Certifying the spin gap of a C₁₁H₁₁ radical with one square in the Hubbard model

The molecule is C₁₁H₁₁, with the SMILES [CH2]C(=C)C=C(C=C)C1=CC=C1. Its 11 carbons, numbered in that order, have one π orbital each, and the 11 bonds are 1–2–3, 4–5–6–7, 8–9–10–11, 2–4, 5–8 and 8–11. The Hamiltonian is H = −t Σ hᵢⱼ + U Σ nᵢ↑nᵢ↓, where hᵢⱼ = Σσ (c†ᵢσ cⱼσ + h.c.) hops along a bond. Here t = 1 and U = 6, so energies are in units of t.

For 11 π electrons in this finite lattice model, E(S) is the lowest energy with total spin S. Which spin lies lowest, and by how much?

Bounds are rounded outwards (lower ones down, upper ones up). Gaps and percentages come from the rounded numbers.

The Hückel levels are ±2.294, ±1.828, ±1.414, ±0.631 and 0 (three times), so 11 free electrons leave an open shell, with three in the three orbitals at 0. That level is spanned by |1⟩ − |3⟩, |1⟩ − |4⟩ + |8⟩ − |10⟩ and |9⟩ − |11⟩. Atoms 1, 3, 4, 6, 8 and 10 form one sublattice, against five in the other, so Lieb's theorem gives S = 1/2, but not the size of the gap. The table has the first four of the six possible spins.

S | multiplets | free electrons | E(S) ≤ (Lanczos vector)
1/2 | 104,544 | −12.33 | −4.424
3/2 | 81,675 | −12.33 | −4.208
5/2 | 24,200 | −11.07 | −3.747
7/2 | 2,904 | −8.24 | −2.761

The trial states suggest Δ = E(3/2) − E(1/2) ≈ 0.216, but a positive lower bound on Δ needs a lower bound on E(3/2) above −4.424. We minimize ⟨H⟩ over moments for which ⟨A†B⟩ is a positive semidefinite matrix, and verify the dual solution in interval arithmetic. The sector enters as ⟨A†Z⟩ = 0 for Z = Σnᵢ − 11 and the total Sᶻ − S and S⁺, which annihilate a multiplet's top state. Moments are averaged over particle–hole conjugation and the four permutations of the atoms that preserve H. Rung 0 draws A and B from 1, cᵢσ, nᵢ, nᵢ↑nᵢ↓, cᵢ↑cᵢ↓ and the spins Sᵢ, and each later rung adds a family, all together with adjoints, spin-rotated images and i ↔ j.

rung | added | moments | seconds | E(1/2) ≥ | E(3/2) ≥ | Δ ≥ | Δ ≤
0 | – | 320 and 320 | 0.4 | −12.334 | −12.334 | −7.910 | 8.126
1 | nᵢ↓cᵢ↑ on the 11 atoms | 432 and 432 | 0.6 | −5.497 | −5.086 | −0.662 | 1.289
2 | Sᶻᵢcⱼ↑ + S⁻ᵢcⱼ↓ on the 11 bonds | 804 and 804 | 1.9 | −4.810 | −4.583 | −0.159 | 0.602
3 | Sᶻᵢcₖ↑ + S⁻ᵢcₖ↓ on the 12 pairs i, k two bonds apart | 1476 and 1476 | 8.6 | −4.570 | −4.429 | −0.005 | 0.362
4 | three-site density matrices, ρ ⪰ 0 on the 14 connected triples | 2138 and 2138 | 26 | −4.555 | −4.399 | 0.025 | 0.347
5 | nᵢcⱼ↑ on the 11 bonds | 2748 and 2748 | 48 | −4.538 | −4.377 | 0.047 | 0.330
6 | Sᵢ×Sⱼ on the 11 bonds | 2830 and 2830 | 49 | −4.531 | −4.369 | 0.055 | 0.323

Rung 4 is the first to prove Δ > 0, and the last bracket is 124% as wide as the expected gap. For the other spins, rung 2 without the condition on S⁺ gives E(S) ≥ −3.981 for all S ≥ 5/2. So the ground state is a doublet, and these bounds put every other spin at least 0.055 higher. The differences of each rung's two lower bounds, 0.411, 0.227, 0.141, 0.156, 0.161 and 0.162 from rung 1 on, are only estimates. At rung 4, a rotation-invariant mixture with only ⟨S²⟩ ≥ 15/4 has 988 moments and gives E(3/2) ≥ −4.554, a loss of 0.155. Keeping Sᶻ = 3/2 but dropping the condition on S⁺ gives −4.400, a loss of 0.001.

Some uncertified moments at rung 6, beside the symmetry-averaged trial states', are:

moment | S = 1/2, optimum | S = 1/2, trial | S = 3/2, optimum | S = 3/2, trial
⟨Sᶻ₁⟩ | 0.285 | 0.315 | 0.377 | 0.388
⟨Sᶻ₂⟩ | −0.112 | −0.133 | −0.155 | −0.181
⟨Sᶻ₄⟩ | 0.090 | 0.097 | 0.259 | 0.311
⟨Sᶻ₅⟩ | −0.049 | −0.067 | 0.005 | 0.019
⟨Sᶻ₆⟩ | 0.025 | 0.035 | 0.011 | −0.003
⟨Sᶻ₇⟩ | −0.029 | −0.046 | 0.106 | 0.087
⟨Sᶻ₈⟩ | 0.037 | 0.044 | 0.066 | 0.041
⟨Sᶻ₉⟩ | −0.031 | −0.047 | 0.204 | 0.229
⟨h₁₂⟩ | 0.759 | 0.780 | 0.726 | 0.732
⟨h₂₄⟩ | 0.655 | 0.565 | 0.718 | 0.693
⟨h₄₅⟩ | 0.871 | 0.885 | 0.674 | 0.549
⟨h₅₆⟩ | 0.583 | 0.547 | 0.671 | 0.618
⟨h₅₈⟩ | 0.674 | 0.577 | 0.773 | 0.798
⟨h₆₇⟩ | 1.023 | 1.031 | 0.930 | 0.959
⟨h₈₉⟩ | 0.654 | 0.651 | 0.612 | 0.549
⟨h₉,₁₀⟩ | 0.715 | 0.706 | 0.717 | 0.725
electrons per orbital at −1.414 | 1.611 | 1.585 | 1.605 | 1.578
electrons per orbital at −0.631 | 1.437 | 1.411 | 1.360 | 1.345
electrons per orbital at 0.000 | 1.000 | 1.000 | 1.000 | 1.000
electrons per orbital at 0.631 | 0.563 | 0.589 | 0.640 | 0.655
electrons per orbital at 1.414 | 0.390 | 0.415 | 0.395 | 0.422

For other values of U the first rungs give these lower bounds on Δ.

U | E(1/2) ≤ | E(3/2) ≤ | difference | rung 1 | rung 2 | rung 3 | rung 4
1 | −10.147 | −10.121 | 0.026 | −0.114 | −0.037 | −0.007 | 0.006
2 | −8.377 | −8.291 | 0.086 | −0.331 | −0.085 | −0.016 | 0.012
4 | −5.907 | −5.711 | 0.196 | −0.613 | −0.143 | −0.020 | 0.017
8 | −3.493 | −3.300 | 0.193 | −0.618 | −0.152 | 0.010 | 0.032
16 | −1.853 | −1.740 | 0.113 | −0.396 | −0.103 | 0.029 | 0.039